Ground state of a quantum graph with two independent loops and six Dirichlet ends

The wires are AB, AD, AI, AJ, BC, CE, EF, EG, EH, FI, GJ, BO, CO, FO, GO, IO, JO of length 1. On each, the Hamiltonian is −d²/dx². At an end marked O, ψ = 0. At the vertices A to J, ψ is continuous and its outgoing slopes add up to zero. Bound the lowest level λ₁.

Bounds are rounded outwards (lower ones down, upper ones up), and the tabulated energies are rounded up. Gaps come from the printed bounds.

The total length is 17, and cutting AD or EH would isolate a part from O, so rearrangement onto an interval with one free end gives λ₁ ≥ π²/1156 ≥ 0.00853.

The torsion function w solves −w″ = 1. Its vertex values, named after the vertices, obey Σ(own − neighbour's)/ℓ = Σℓ/2, summed over a vertex's wires, of lengths ℓ:

4A − B − D − I − J = 2
−2A + 6B − 2C = 3
−2B + 6C − 2E = 3
−2A + 2D = 1
−C + 4E − F − G − H = 2
−2E + 6F − 2I = 3
−2E + 6G − 2J = 3
−2E + 2H = 1
−2A − 2F + 6I = 3
−2A − 2G + 6J = 3

So (A, B, C, D, E, F, G, H, I, J) = (19, 14, 14, 22, 19, 14, 14, 22, 14, 14)/6.

wire | ℓ | w, with x from the first end | maximum | ∫w | ∫w²
AB | 1 | 19/6 − x/3 − x²/2 | 19/6 at A | 17/6 | 8.09
AD | 1 | 19/6 + x − x²/2 | 11/3 at D | 7/2 | 12.27
AI | 1 | 19/6 − x/3 − x²/2 | 19/6 at A | 17/6 | 8.09
AJ | 1 | 19/6 − x/3 − x²/2 | 19/6 at A | 17/6 | 8.09
BC | 1 | 7/3 + x/2 − x²/2 | 59/24 at x = 1/2 | 29/12 | 5.84
CE | 1 | 7/3 + 4x/3 − x²/2 | 19/6 at E | 17/6 | 8.09
EF | 1 | 19/6 − x/3 − x²/2 | 19/6 at E | 17/6 | 8.09
EG | 1 | 19/6 − x/3 − x²/2 | 19/6 at E | 17/6 | 8.09
EH | 1 | 19/6 + x − x²/2 | 11/3 at H | 7/2 | 12.27
FI | 1 | 7/3 + x/2 − x²/2 | 59/24 at x = 1/2 | 29/12 | 5.84
GJ | 1 | 7/3 + x/2 − x²/2 | 59/24 at x = 1/2 | 29/12 | 5.84
BO | 1 | 7/3 − 11x/6 − x²/2 | 7/3 at B | 5/4 | 2.02
CO | 1 | 7/3 − 11x/6 − x²/2 | 7/3 at C | 5/4 | 2.02
FO | 1 | 7/3 − 11x/6 − x²/2 | 7/3 at F | 5/4 | 2.02
GO | 1 | 7/3 − 11x/6 − x²/2 | 7/3 at G | 5/4 | 2.02
IO | 1 | 7/3 − 11x/6 − x²/2 | 7/3 at I | 5/4 | 2.02
JO | 1 | 7/3 − 11x/6 − x²/2 | 7/3 at J | 5/4 | 2.02

For a positive function, the least value of −w″/w is a lower bound (Barta), so λ₁ ≥ 1/max w ≥ 0.2727. As a trial state, w gives λ₁ ≤ ∫w/∫w² ≈ 38.75/102.7, at most 0.3774.

Grounding one more vertex (ψ = 0 there) gives a lowest level of at most λ₂. The new torsion function peaks at 91/30 for A, 53/17 for B, 53/17 for C, 143/42 for D, 91/30 for E, 53/17 for F, 53/17 for G, 143/42 for H, 53/17 for I and 53/17 for J. With A grounded it has B = 16/15, C = 17/10, D = 1/2, E = 38/15, F = 17/10, G = 17/10, H = 91/30, I = 16/15, J = 16/15 and peaks at H, so Barta gives λ₂ ≥ 0.329.

The energy of w is 38.75/102.7 ≈ 0.3773, and its variance is 17/102.7 − 0.3773² ≈ 0.0232. Temple's inequality needs λ₂ above that energy, so 0.329 is of no use with w. Each further step solves −v″ = w and replaces w by v. The table gives its energy and variance, and Temple's bound both with λ₂ ≥ 0.329 and with λ₂ ≥ 0.758, which an exact count of levels proves.

step | upper | variance | lower, with 0.329 | with 0.758 | smaller gap/upper | time so far
1 | 0.3774 | 0.0232 | no bound | 0.3164 | 16% | <1 ms
2 | 0.37273 | 0.000216 | no bound | 0.37216 | 0.15% | 2 ms
3 | 0.3726027 | 6.9×10⁻⁶ | no bound | 0.372584 | 0.0050% | 4 ms
4 | 0.37259854 | 2.4×10⁻⁷ | no bound | 0.37259791 | 0.00017% | 6 ms